Bottom of the lowest band, from local energies, in a tetragonal lattice with space group P4̄

A particle in the infinite continuum has H = −∇² + V, where

V = 0.6 C₁ + 0.4 C₂ − 0.3 C₃ − 0.8 C₄
C₁ = cos z
C₂ = cos x + cos y
C₃ = cos x sin z − cos y sin z
C₄ = sin x sin y sin z

The coordinates are the phases bᵢ·r of the cell's reciprocal basis, so ∇² = ∂x² + ∂y² + 0.25∂z², with energies in units of ħ²b₁²/2m. Reciprocal vectors G = (h, j, l) have integer entries, and |G|² = h² + j² + 0.25l². Bound the least energy E₀, which is measured from V's mean.

Bounds are rounded outwards (lower ones down, upper ones up). Percentages come from the printed numbers.

Term by term V ≥ −(0.6×1 + 0.4×2 + 0.3×2 + 0.8×1) = −2.8, and subdividing the cell proves V ≥ v = −1.41. To improve on E₀ ≥ −1.41, write H = (∇ + ∇S)†·(∇ + ∇S) + ε, with S real and periodic. Here ε = V + ∇²S − |∇S|² is the local energy of exp(−S). The first term is nonnegative and annihilates exp(−S), so min ε ≤ E₀ ≤ max ε (Barta).

Build S from C₁, C₂, C₃ and C₄. Each symmetrized wave C below has −∇²C = tC, so its coefficient in ∇Cᵢ·∇Cⱼ is that in CᵢCⱼ times (tᵢ + tⱼ − t)/2.

wave | t | size at most
C₁ | 0.25 | 1
C₂ | 1 | 2
C₃ | 1.25 | 2
C₄ | 2.25 | 1
C₅ = cos 2z | 1 | 1
C₆ = cos x cos z + cos y cos z | 1.25 | 2
C₇ = cos x cos y | 2 | 1
C₈ = cos x sin 2z − cos y sin 2z | 2 | 2
C₉ = cos x cos y cos 2z | 3 | 1
C₁₀ = sin x sin y sin 2z | 3 | 1
C₁₁ = cos 2x + cos 2y | 4 | 2
C₁₂ = cos 2x sin z − cos 2y sin z | 4.25 | 2
C₁₃ = cos(2x + y) + cos(x − 2y) | 5 | 2
C₁₄ = cos 2x cos 2z + cos 2y cos 2z | 5 | 2
C₁₅ = cos(2x − y) + cos(x + 2y) | 5 | 2
C₁₆ = cos(2x + y) sin z − cos(x − 2y) sin z | 5.25 | 2
C₁₇ = cos(2x − y) sin z − cos(x + 2y) sin z | 5.25 | 2
C₁₈ = cos(2x + y) cos 2z + cos(x − 2y) cos 2z | 6 | 2
C₁₉ = cos(2x − y) cos 2z + cos(x + 2y) cos 2z | 6 | 2
C₂₀ = cos 2x cos 2y | 8 | 1
C₂₁ = cos 2x cos 2y cos 2z | 9 | 1

C₁² = 1/2 + (1/2) C₅, so |∇C₁|² = 1/8 − (1/8) C₅
C₁C₂ = C₆, so ∇C₁·∇C₂ = 0
C₁C₃ = (1/2) C₈, so ∇C₁·∇C₃ = −(1/8) C₈
C₁C₄ = (1/2) C₁₀, so ∇C₁·∇C₄ = −(1/8) C₁₀
C₂² = 1 + 2 C₇ + (1/2) C₁₁, so |∇C₂|² = 1 − (1/2) C₁₁
C₂C₃ = (1/2) C₁₂, so ∇C₂·∇C₃ = −(1/2) C₁₂
C₂C₄ = −(1/4) C₁₆ + (1/4) C₁₇, so ∇C₂·∇C₄ = (1/4) C₁₆ − (1/4) C₁₇
C₃² = 1/2 − (1/2) C₅ − C₇ + C₉ + (1/4) C₁₁ − (1/4) C₁₄, so |∇C₃|² = 5/8 − (3/8) C₅ − (1/4) C₇ − (1/4) C₉ − (3/16) C₁₁ + (5/16) C₁₄
C₃C₄ = −(1/8) C₁₃ + (1/8) C₁₅ + (1/8) C₁₈ − (1/8) C₁₉, so ∇C₃·∇C₄ = (3/32) C₁₃ − (3/32) C₁₅ − (5/32) C₁₈ + (5/32) C₁₉
C₄² = 1/8 − (1/8) C₅ − (1/8) C₁₁ + (1/8) C₁₄ + (1/8) C₂₀ − (1/8) C₂₁, so |∇C₄|² = 9/32 − (7/32) C₅ − (1/32) C₁₁ − (1/32) C₁₄ − (7/32) C₂₀ + (9/32) C₂₁

For S = s₁C₁ + s₂C₂ + s₃C₃ + s₄C₄, ε has mean −0.125 s₁² − s₂² − 0.625 s₃² − 0.28125 s₄², and its terms include C₁ times 0.6 − 0.25 s₁, C₂ times 0.4 − s₂, C₃ times −0.3 − 1.25 s₃ and C₄ times −0.8 − 2.25 s₄.

The coefficients 2.4, 0.4, −0.24 and −16/45 would make ∇²S cancel V. Tuned for a term-by-term estimate, S = 0.083 C₁ + 0.2 C₂ − 0.24 C₃ − 0.35 C₄ gives
ε = −0.11131425 + 0.57925 C₁ + 0.2 C₂ − 0.0125 C₄ + 0.049258 C₅ + 0.0144 C₇ − 0.00498 C₈ + 0.0144 C₉ − 0.0072625 C₁₀ + 0.034628125 C₁₁ − 0.048 C₁₂ − 0.01575 C₁₃ − 0.014171875 C₁₄ + 0.01575 C₁₅ + 0.035 C₁₆ − 0.035 C₁₇ + 0.02625 C₁₈ − 0.02625 C₁₉ + 0.026796875 C₂₀ − 0.034453125 C₂₁.
The waves add up to at most 1.6499 in size, so E₀ ≥ −1.762, which is no better than v.

Tuned for the true minimum, S = 0.83 C₁ + 0.28 C₂ − 0.13 C₃ − 0.26 C₄ gives
ε = −0.1940875 + 0.3925 C₁ + 0.12 C₂ − 0.1375 C₃ − 0.215 C₄ + 0.1072375 C₅ + 0.004225 C₇ − 0.026975 C₈ + 0.004225 C₉ − 0.05395 C₁₀ + 0.04448125 C₁₁ − 0.0364 C₁₂ − 0.0063375 C₁₃ − 0.00316875 C₁₄ + 0.0063375 C₁₅ + 0.0364 C₁₆ − 0.0364 C₁₇ + 0.0105625 C₁₈ − 0.0105625 C₁₉ + 0.0147875 C₂₀ − 0.0190125 C₂₁.
Subdivision proves −0.669 ≤ ε ≤ 0.64 everywhere.

Since min ε is concave in S, it can be maximized numerically, and then proved by subdivision. The listed waves join S in order of their terms' sizes in the last ε above. The shortfall is measured from the upper end of −0.52565 ≤ E₀ ≤ −0.52564, which Ritz's method and a Schur complement give in 467 fully symmetric functions (the ground state is positive, so it has that symmetry).

waves in S | rounded coefficients of C₁, C₂, C₃, C₄ | E₀ ≥ | relative shortfall | time
C₁, C₂, C₃ and C₄ | 0.83, 0.28, −0.14, −0.26 | −0.669 | 27% | 0.1 s
+ C₅, C₁₁ | 1.00, 0.32, −0.15, −0.28 | −0.640 | 22% | 0.2 s
+ C₁₂, C₁₆, C₁₇ | 1.1, 0.36, −0.16, −0.29 | −0.578 | 10% | 0.6 s
+ C₈, C₁₀, C₁₈, C₁₉, C₂₁ | 1.1, 0.36, −0.18, −0.32 | −0.568 | 8.1% | 4.9 s
+ C₆, C₇, C₉, C₁₃, C₁₄, C₁₅, C₂₀ | 1.1, 0.34, −0.18, −0.32 | −0.555 | 5.6% | 0.7 s
+ 21 more from the previous row's ε | 1.3, 0.36, −0.20, −0.33 | −0.5351 | 1.8% | 1.4 s

Add one wave to C₁, C₂, C₃ and C₄ and optimize again, for six of the 17 others. C₅ with a rounded coefficient of 0.054 gives E₀ ≥ −0.656 (removing 9.1% of the shortfall), C₁₁ with 0.0085 gives −0.654 (10%), C₁₆ with 0.0096 gives −0.644 (17%) and C₁₇ with −0.0077 gives −0.643 (18%). C₈ and C₁₂ each remove little or nothing.

Second-order perturbation theory gives −0.6²×(1/2)/0.25 − 0.4²×1/1 − 0.3²×(1/2)/1.25 − 0.8²×(1/8)/2.25 ≈ −0.9516, which is provably too low, by about 81% of |E₀|.